A one-dimensional mixture of two Bose gases with contact repulsion

Spinless particles fill an infinite line, with ħ = 1, total density 1 and pair potentials λc δ(x − x′). We bound the ground-state energy per particle, E, at λ = 0.05, 0.1, 1 and 5.

Species | Density | Mass | c with A | c with B
A (boson) | 0.2 | 1 | 4 | 2
B (boson) | 0.8 | 1 | 2 | 6

Bounds on E and e(γ) are rounded outwards (lower ones down, upper ones up). Gaps come from the printed numbers.

A Lieb–Liniger gas of density n, inverse mass μ and coupling g has the energy density μn³e(γ)/2, with γ = g/(μn). Here e rises from γ at weak coupling to π²/3, and is enclosed from its integral equation, at the unrounded γ. The lowest state of any symmetry is bosonic, so this is a lower bound for any set of species that share μ and g. Split H into such pieces, where the μ's of those that hold a species add to at most its 1/mass, and the g's of those that hold a pair to at most its λc. The pieces' energies add to a lower bound.

λ | Piece | n | μ | g | γ | e(γ) ≥ | Energy
0.05 | AB | 1 | 0.39 | 0.1 | 0.256 | 0.20554 | 0.040080
0.05 | A | 0.2 | 0.61 | 0.1 | 0.820 | 0.54754 | 0.001336
0.05 | B | 0.8 | 0.61 | 0.2 | 0.410 | 0.30927 | 0.048296
So E ≥ 0.08971.
0.1 | AB | 1 | 0.39 | 0.2 | 0.513 | 0.3738 | 0.07289
0.1 | A | 0.2 | 0.61 | 0.2 | 1.64 | 0.9177 | 0.00224
0.1 | B | 0.8 | 0.61 | 0.4 | 0.820 | 0.5475 | 0.08550
So E ≥ 0.1606.
1 | AB | 1 | 0.46 | 2 | 4.35 | 1.653 | 0.3802
1 | A | 0.2 | 0.54 | 2 | 18.5 | 2.686 | 0.0058
1 | B | 0.8 | 0.54 | 4 | 9.26 | 2.255 | 0.3117
So E ≥ 0.697.
5 | AB | 1 | 0.95 | 10 | 10.5 | 2.3466 | 1.1146
5 | A | 0.2 | 0.05 | 10 | 1000 | 3.2767 | 0.0007
5 | B | 0.8 | 0.05 | 20 | 500 | 3.2637 | 0.0418
So E ≥ 1.157.

From above, a group of species shares one Lieb–Liniger wavefunction, with μ averaged over its particles and g over its pairs. Groups that overlap are independent, and add the mean field λc n n′ for each two of their species.

λ | Group | n | μ | g | γ | e(γ) ≤ | Energy
0.05 | A | 0.2 | 1 | 0.2 | 1.00 | 0.6393 | 0.002557
0.05 | B | 0.8 | 1 | 0.3 | 0.375 | 0.2866 | 0.073370
Mean field adds 0.016000, so E ≤ 0.09193.
0.1 | A | 0.2 | 1 | 0.4 | 2.00 | 1.051 | 0.00420
0.1 | B | 0.8 | 1 | 0.6 | 0.750 | 0.5103 | 0.13064
Mean field adds 0.03200, so E ≤ 0.1669.
1 | AB | 1 | 1 | 4.64 | 4.64 | 1.708 | 0.8540
So E ≤ 0.854.
5 | AB | 1 | 1 | 23.2 | 23.2 | 2.793 | 1.3965
So E ≤ 1.397.

Method | λ = 0.05 | λ = 0.1 | λ = 1 | λ = 5
E ≥, pieces of one species (0.02 s per λ) | 0.07592 | 0.1348 | 0.547 | 0.771
E ≥, pieces of up to two species (0.03 s) | 0.08971 | 0.1606 | 0.697 | 1.157
E ≤, all independent | 0.09193 | 0.1669 | 0.868 | 2.372
E ≤, one group | 0.09403 | 0.1719 | 0.854 | 1.397
E ≤, all apart | 0.11027 | 0.1996 | 0.924 | 1.430
E ≤, best grouping | 0.09193 | 0.1669 | 0.854 | 1.397
best gap/upper bound | 2.4% | 3.8% | 18% | 17%